A Delsarte–Yudin test of the harmonic frame {0, 1, 3, 4, 7, 9} modulo 15 as a ground state of exp(−2r²) on ℂP⁵

N = 15 pure states of a system with 6 levels act as classical particles. Unit vectors x and y have the distance r = √(1 − |⟨x,y⟩|²). The energy E sums exp(−2r²) over all 105 pairs, and E₀ is its minimum. The candidate is the states with amplitudes ω^(ja)/√6, where ω = exp(2πi/15), a runs over 0, 1, 3, 4, 7, 9, and j = 0, …, 14.

Bounds are rounded outwards (lower ones down, upper ones up). Unlike other decimals, differences from a bound (also as percentages) use its printed value.

Among the a, the differences 1, 2, …, 7 modulo 15 occur 2, 2, 3, 2, 1, 3, 2 times. So |Σ ω^(ja)|² = 4, 4, 1, 4, 9, 1, 4 for j = 1, …, 7, and dividing by 36 gives the squared overlaps.

With t = |⟨x,y⟩|², a pair has f(t) = exp(2t − 2). The zonal polynomials of ℂP⁵ are P₁ = (6t − 1)/5, P₂ = (28t² − 14t + 1)/15, P₃ = (120t³ − 108t² + 24t − 1)/35, P₄ = (495t⁴ − 660t³ + 270t² − 36t + 1)/70, P₅ = (2002t⁵ − 3575t⁴ + 2200t³ − 550t² + 50t − 1)/126, … Decimals are calculated from unrounded values, and then rounded.
t | partners n | f | P₁ | P₂ | P₃ | P₄ | P₅
1/36 | 4 | 0.143067 | −1/6 | 41/972 | −23/1944 | 1037/373248 | 7.5908×10⁻⁵
1/9 | 8 | 0.169013 | −1/15 | −17/1215 | 121/8505 | −181/25515 | 8039/3720087
1/4 | 2 | 0.22313 | 1/10 | −1/20 | 1/280 | 127/17920 | −29/7168
So E/N = ½ Σ n f = 1.18532. The candidate's structure factors S_k = 1 + Σ n P_k are S₁ = 0, S₂ = 155/162, S₃ = 2435/2268, S₄ = 140585/145152, S₅ = 1.0095, so it's a 1-design. Any configuration's S_k are sums of squares, and for h = Σ c_k P_k,
2E/N = 15c₀ − h(1) + Σ n (f − h) + Σ_(k≥1) c_k S_k.
A bound needs h ≤ f and c₁, c₂, … ≥ 0.

Interpolating f at its own 1/36, 1/36, 1/9, 1/9, 1/4, 1/4 gives Newton coefficients 0.143067, 0.286133, 0.302715, 0.207477, 0.111679, 0.0468837, and h = 0.197441 + 0.388634 P₁ + 0.274108 P₂ + 0.104103 P₃ + 0.0241331 P₄ + 0.00295072 P₅. It proves E₀/N ≥ 0.9851, and misses the candidate by (c₂S₂ + c₃S₃ + c₄S₄ + c₅S₅)/2 ≈ 0.200.

With S₁ = 0 the 14 partners have the mean t = 3/28, so Jensen's inequality suggests a tangent there. At t = 3/28, f = 0.167677 and f′ = 0.335354, so the tangent is h = 0.187639 + 0.279462 P₁. The slack f − h = (t − 3/28)² f⁽²⁾(ξ)/2 is nonnegative, like every derivative of f. Hence E₀/N ≥ (15c₀ − h(1))/2 ≈ (15 × 0.187639 − 0.467101)/2, and
1.1737 ≤ E₀/N ≤ 1.1854.

These bounds differ by 0.0117, which is 5.9% of the 0.197 saved over random positions. Of the slack, 34.6% comes from t = 1/36, 0.2% from t = 1/9 and 65.2% from t = 1/4. The candidate is not a ground state: numerical descent reaches a verified E/N ≤ 1.1738, which is below the candidate's E/N by 0.0115, or 98% of the gap. So 1.1737 ≤ E₀/N ≤ 1.1738.